Building the Kantorovich potential of four electrons on 9 sites of a kagome lattice

A finite lattice model has four electrons, at most one per site. Along two unit vectors at 60°, the sites are A (4,0), B (3,1), C (4,1), D (5,1), E (2,2), F (4,2), G (0,3), H (1,3), J (2,3):

       A
      B C D
     E   F
  G H J

The Coulomb pair energy 120/r is rounded to w = 120, 69, 60, 45, 40, 35, 33, 28 at squared distances r² = 1, 3, 4, 7, 9, 12, 13, 19. The mean occupations are ρ = A 0.6, B 0.7, C 0.4, D 0.6, E 0.1, F 0.5, G 0.2, H 0.4, J 0.5. A plan is a mixture of configurations (lists of occupied sites) with these means, and V is the least mean repulsion of any plan. No quantum state with these occupations has less.

The pair energies are
    B   C   D   E   F  G   H   J
A 120 120  69  60  60 33  40  45
B     120  60 120  69 45  60  69
C         120  69 120 35  45  60
D              45 120 28  35  45
E                  60 69 120 120
F                     33  45  69
G                        120  60
H                            120

Given any potential u on the sites, call a configuration's repulsion minus its sum of u its net energy. If c is the lowest of the 126 net energies, averaging gives V ≥ c + Σ u_i ρ_i. Start from the Fermi–Amaldi potential, 3/4 of Σ_{j≠i} w_ij ρ_j, rounded: u = A 191, B 203, C 262, D 179, E 245, F 202, G 138, H 168, J 175. The lowest are AEFG, CEFG, with c = 315 − 191 − 245 − 202 − 138 = −461, so V ≥ −461 + 776.7 = 315.7.

If every lowest configuration has at most k electrons in a set S, but ρ(S) > k, raising u on S by δ gains δ(ρ(S) − k), until a fuller configuration ties. Each step scans many sets for an S with a large gain. It lists the configurations that are lowest, then one that ties with them soonest and its present net energy.
1. S = ABCDFJ has ρ = 3.3 but gets 2 from AEFG, CEFG. ACGJ has 3 there, at 353 − 191 − 262 − 138 − 175 = −413, so δ = 48. Now u = (239, 251, 310, 227, 245, 250, 138, 168, 223), c = −557, V ≥ 378.1.
2. S = B has ρ = 0.7 but gets none from ACGJ, AEFG, CEFG. BCDJ has 1 there, at 474 − 251 − 310 − 227 − 223 = −537, so δ = 20. Now u = (239, 271, 310, 227, 245, 250, 138, 168, 223), c = −557, V ≥ 392.1.
3. S = H has ρ = 0.4 but gets none from ACGJ, AEFG, BCDJ, CEFG. BCFH has 1 there, at 459 − 271 − 310 − 250 − 168 = −540, so δ = 17. Now u = (239, 271, 310, 227, 245, 250, 138, 185, 223), c = −557, V ≥ 398.9.
4. S = ABDFGHJ has ρ = 3.5 but gets at most 3 from ACGJ, AEFG, BCDJ, BCFH, CEFG. ABDJ has 4 there, at 408 − 239 − 271 − 227 − 223 = −552, so δ = 5. Now u = (244, 276, 310, 232, 245, 255, 143, 190, 228), c = −572, V ≥ 401.4.
5. S = DF has ρ = 1.1 but gets at most 1 from ABDJ, ACGJ, AEFG, BCDJ, BCFH, BDGJ. BDFH has 2 there, at 389 − 276 − 232 − 255 − 190 = −564, so δ = 8. Now u = (244, 276, 310, 240, 245, 263, 143, 190, 228), c = −580, V ≥ 402.2.
6. S = ACDGH has ρ = 2.2 but gets 2 from ABDJ, AEFG, BCDJ, BCFH, BDFH, BDGJ. ACFH has 3 there, at 430 − 244 − 310 − 263 − 190 = −577, so δ = 3. Now u = (247, 276, 313, 243, 245, 263, 146, 193, 228), c = −586, V ≥ 402.8.

The lowest configurations can now be mixed into ρ, and such a plan attains the bound:
probability | configuration | repulsion | sum of u
0.3 | ABDJ | 120 + 69 + 45 + 60 + 69 + 45 = 408 | 994
0.2 | ACFH | 120 + 60 + 40 + 120 + 45 + 45 = 430 | 1016
0.1 | AEFG | 60 + 60 + 33 + 60 + 69 + 33 = 315 | 901
0.1 | BCDJ | 120 + 60 + 69 + 120 + 60 + 45 = 474 | 1060
0.1 | BCFH | 120 + 69 + 60 + 120 + 45 + 45 = 459 | 1045
0.1 | BDFH | 60 + 69 + 60 + 120 + 35 + 45 = 389 | 975
0.1 | BDGJ | 60 + 45 + 69 + 28 + 45 + 60 = 307 | 893
Hence V = 0.3·408 + 0.2·430 + 0.1·315 + 0.1·474 + 0.1·459 + 0.1·389 + 0.1·307 = 402.8, which is 114.35 below the mean field, Σ_{i<j} w_ij ρ_i ρ_j = 517.15. Relative to that 114.35, the gap was 76% initially, 22% after step 1, 3.4% after step 3 and 0.52% after step 5.